Weighted Anderson clusters for a spin-(½, ½, ½, 1) Heisenberg strip with four sites and one triangle per cell

Each cell n ∈ ℤ has spins aₙ, bₙ, cₙ and dₙ of lengths ½, ½, ½ and 1 (ħ = 1), and

H = Σₙ [aₙ·bₙ + bₙ·cₙ + aₙ·cₙ + bₙ·dₙ + dₙ·bₙ₊₁].

Bound the ground-state energy per cell, e, by sharing each coupling among its copies in a finite cluster, equally and then optimally.

Gaps come from the printed, rounded bounds.

If the translates of K add up to H, then e is at least K's lowest level. All bounds are verified and rounded outwards. On the consecutive sites a₁, b₁, c₁, d₁, a₂, b₂ (written a₁…b₂), equal shares give

K = (1/2) (a₁·b₁ + a₂·b₂) + b₁·c₁ + a₁·c₁ + b₁·d₁ + d₁·b₂.

The sectors of K begin at −2.8274 for total spin ½ (9 multiplets), −2.154 for 3/2 (10), −0.680 for 5/2 (5) and 1.75 for 7/2 (1). So e ≥ −2.828.

The lowest multiplet has ⟨a₁·b₁⟩ = 0.11 and ⟨a₂·b₂⟩ = −0.20. To first order, moving part of a positive coupling to a copy with a higher mean raises the level. Optimizing and rounding gives

K = a₁·b₁ + b₁·c₁ + a₁·c₁ + b₁·d₁ + d₁·b₂.

The sectors of K begin at −2.75 for total spin ½, −2.180 for 3/2, −0.868 for 5/2 and 1.75 for 7/2. So e ≥ −2.75. These shares leave a₂ out altogether.

Matrix-product states of bond dimension χ give e ≤ −1.836 (χ = 2), −2.197 (χ = 4), −2.203 (χ = 8) and −2.204 (χ = 16 to 48). For 11 of the 25 clusters tried, picked by their results, the table has the lower bound with equal shares, that level's total spin, and the bound with optimized shares. A gap is the distance to −2.204 as a fraction of |e| ≈ 2.204.

cluster | spins | states | equal shares | total spin | gap | optimized | gap | time
d₁…d₂ | 5 | 72 | −2.25 | 3/2 | 2.1% | −2.25 | 2.1% | 0.02 s
c₁…d₂ | 6 | 144 | −2.25 | degenerate | 2.1% | −2.25 | 2.1% | 0.02 s
a₁…c₂ | 7 | 192 | −2.75 | 0 | 25% | −2.75 | 25% | 0.02 s
b₁…d₂ | 7 | 288 | −2.540 | 3/2 | 15% | −2.25 | 2.1% | 0.05 s
c₁…a₃ | 7 | 288 | −2.25 | degenerate | 2.1% | −2.25 | 2.1% | 0.01 s
d₁…b₃ | 7 | 288 | −2.540 | 3/2 | 15% | −2.25 | 2.1% | 0.06 s
a₁…d₂ | 8 | 576 | −2.374 | 1 | 7.7% | −2.25 | 2.1% | 0.06 s
d₁…d₃ | 9 | 1728 | −2.229 | 2 | 1.1% | −2.227 | 1.0% | 0.08 s
c₁…d₃ | 10 | 3456 | −2.229 | degenerate | 1.1% | −2.227 | 1.0% | 0.2 s
b₁…d₃ | 11 | 6912 | −2.412 | 2 | 9.4% | −2.226 | 1.0% | 0.9 s
a₁…d₃ | 12 | 13824 | −2.309 | 3/2 | 4.8% | −2.226 | 1.0% | 5 s

So −2.226 ≤ e ≤ −2.204. The lower bound comes from the row b₁…d₃, whose shares are listed below. The cluster a₁…c₂, which cuts d₀·b₁ on the left and b₂·d₂ on the right, leaves an optimized gap of 0.546, which is 12 times the 0.046 of b₁…d₂, which cuts a₁·b₁, a₁·c₁, d₀·b₁ on the left and d₂·b₃ on the right.

On b₁…d₃, the rounded shares below, listed from left to right, prove e ≥ −2.226. At the optimum, some state of the lowest level gives all copies of a term one mean. The means are uncertified.

term | copies' means at equal shares | new shares | common mean at the optimum | trial state
aₙ·bₙ | −0.09, −0.09 | 0.86, 0.14 | 0.000 | 0.000
bₙ·cₙ | −0.45, 0.08, 0.08 | 0, 0.86, 0.14 | 0.000 | 0.000
aₙ·cₙ | −0.74, −0.74 | 0.87, 0.13 | −0.750 | −0.750
bₙ·dₙ | −0.77, −0.56, −0.63 | 0.01, 0.54, 0.45 | −0.735 | −0.727
dₙ·bₙ₊₁ | −0.84, −0.83 | 0.48, 0.52 | −0.741 | −0.727

Periodic rings have the uncertified energies per cell −2.2500 for 2 cells (below [−2.226, −2.204]) and −2.2125 for 3 (inside).

With coupling J on dₙ·bₙ₊₁, the cluster a₁…b₂ has these rounded best shares. The upper bounds use χ ≤ 16.

J | equal-share bound | shares of aₙ·bₙ | e ≥ | e ≤
0.25 | −2.214 | 1, 0 | −2 | −1.800
0.5 | −2.379 | 1, 0 | −2.25 | −1.897
1.5 | −3.312 | 1, 0 | −3.25 | −2.602
2 | −3.804 | 1, 0 | −3.75 | −3.044